⁸²Zr in the p1/2–g9/2 shell model with a surface delta force, spin 2

⁸²Zr is modelled as two protons and four neutrons outside an inert ⁷⁶Sr core, in the finite basis of the orbits 1p1/2 and 0g9/2 at ε = 0 and 0.9 MeV. They interact only through the surface delta force −4πA δ(Ω₁₂), with all radial integrals set to 1 and A = 0.2 MeV for pairs of isospin 0 and 0.3 MeV for isospin 1. Bound E, the lowest of the 145 levels with spin I = 2 and either parity.

After allowing for any numerical error, bounds are rounded outwards (lower ones down, upper ones up). Gaps come from the printed numbers.

Diagonal elements of the interaction V, in MeV:
p1/2–p1/2, J = 0, 1: −0.30, −0.20
p1/2–g9/2, J = 4, 5: −0.40, −0.22 (T = 0) and 0, −0.27 (T = 1)
g9/2–g9/2, J = 0…9: −1.50, −0.52, −0.36, −0.22, −0.19, −0.18, −0.11, −0.20, −0.06, −0.36
Between J = 0 pairs in p1/2, g9/2, V ≈ [−0.30, −0.67; −0.67, −1.50].

Average over all determinants of protons (p1/2)², neutrons (p1/2)² (g9/2)². Pair counts times means of the unrounded V, isospin 0 then 1, are 3·(−0.200) + 3·(−0.300) for p1/2–p1/2, 2·(−0.300) + 6·(−0.150) for p1/2–g9/2 and 1·(−0.167) for g9/2–g9/2. With Σε = 1.8, this centroid, taken without regard to spin, is −1.37.

H is the sum over 15 pairs of V + (ε₁ + ε₂)/5, whose lowest eigenvalues, with their (J, T), are at least −1.512 (0⁺, 1), −0.413 (1⁺, 0), −0.221 (4⁻, 0) and −0.093 (5⁻, 1). So E ≥ 15·(−1.512) ≥ −22.68. By Yang's bound one pair state holds at most 6·20/(2·24) = 5/2 pairs, so filling the multiplets gives E ≥ (15/2)·(−1.512) + (15/2)·(−0.413) ≥ −14.44.

Minimizing ⟨H⟩ over two-body density matrices that obey necessary conditions gives a lower bound. Coupled to good angular momentum, the matrix has 18 entries, with ⟨I²⟩ = 6 (which fixes the spin only on average) and ⟨T²⟩ ≥ 2. D, Q and G require ⟨O†O⟩ ≥ 0 for O = aa, a†a† and a†a, and T1 and T2 require ⟨O†O + OO†⟩ ≥ 0 for a†a†a† and a†a†a, in blocks labelled by the rank, parity and isospin of O. Where a row's optimum clearly violates a block not yet imposed, one is named. The last row gives up isospin averaging, to fix exactly Z = 2 valence protons.
conditions | blocks, largest size | E ≥ | gap | violated eigenvalue | time
D | 14, 2 | −14.77 | 1055% | G(1⁺, 0): −1.9 | 10 ms
DQ | 28, 2 | −14.77 | 1055% | G(1⁺, 0): −1.9 | 20 ms
DG | 38, 2 | −4.49 | 169% | T2(1/2⁻, 1/2): −0.081 | 30 ms
DQG | 52, 2 | −4.49 | 169% | T2(1/2⁻, 1/2): −0.081 | 30 ms
+T1 | 93, 5 | −4.48 | 168% | T2(3/2⁻, 1/2): −0.080 | 60 ms
+T2 | 140, 16 | −3.99 | 126% | – | 0.1 s
+sharp Z | 156, 32 | −3.86 | 115% | – | 0.3 s
From above, diagonalization in the better parity sector (1,059 states, 50 ms) gives −2.53. So −3.86 ≤ E ≤ −2.53 MeV, with the lower bound from the +sharp Z row, whose own certificate isn't printed. Gaps to that upper bound are shares of 1.16 MeV, the trial state's gain below the centroid.

In the trial state, the DQG certificate's squares make up its gap of 1.96 MeV (G 82%, D 18%). Of its 24 G blocks, these matter most. Listed, from unrounded values, are the lowest eigenvalue at the DQ optimum, the MeV lost if the block is dropped, its squares' value in the trial state, and the main transitions in its leading square.
block | eigenvalue | loss | value | transitions
(1⁺, 0) | −1.95 | 0.77 | 0.02 | 56% p1/2→p1/2, 44% g9/2→g9/2
(5⁻, 0) | −0.83 | 0.70 | 0.17 | 79% g9/2→p1/2, 21% p1/2→g9/2
(4⁻, 0) | −0.83 | 0.48 | 0.13 | 90% g9/2→p1/2, 10% p1/2→g9/2
(1⁺, 1) | −0.36 | 0.16 | 0.17 | 86% g9/2→g9/2, 14% p1/2→p1/2
(3⁺, 0) | −0.22 | 0.15 | 0.12 | 100% g9/2→g9/2
(5⁺, 0) | −0.33 | 0.079 | 0.87 | 100% g9/2→g9/2
(9⁺, 0) | −0.35 | 0.043 | 0.12 | 100% g9/2→g9/2

The orbits' occupations (uncertified), and the number of pairs in the fullest J = 0 isotriplet:
optimum | p1/2 | g9/2 | pairs
DQ | 1.95 | 4.05 | 10.41
DQG | 2.45 | 3.55 | 2.72
+T1 | 2.47 | 3.53 | 2.74
+T2 | 2.82 | 3.18 | 2.73
diagonalization | 2.94 | 3.06 | 2.35

The lowest level of each of these spins, with the same H, has these two lower bounds and upper bound:
I | DQG | +T2, proton number fixed exactly | E ≤
0 | −4.52 | −3.92 | −3.89
2 | −4.49 | −3.86 | −2.53
4 | −4.40 | −3.72 | −2.35
6 | −4.26 | −3.47 | −2.28
8 | −4.05 | −3.10 | −2.23
10 | −3.77 | −2.63 | −0.79
Above the I = 0 level, I = 2 lies at 0.03 to 1.39, I = 4 lies at 0.17 to 1.57 and I = 6 lies at 0.42 to 1.64 MeV, and I = 8 and 10 lie above it too. A mixture of the I = 0 and 8 trial states has the same ⟨I²⟩ as I = 2 and an energy of at most −3.75, so no further positivity condition could lift that spin's bound above that energy.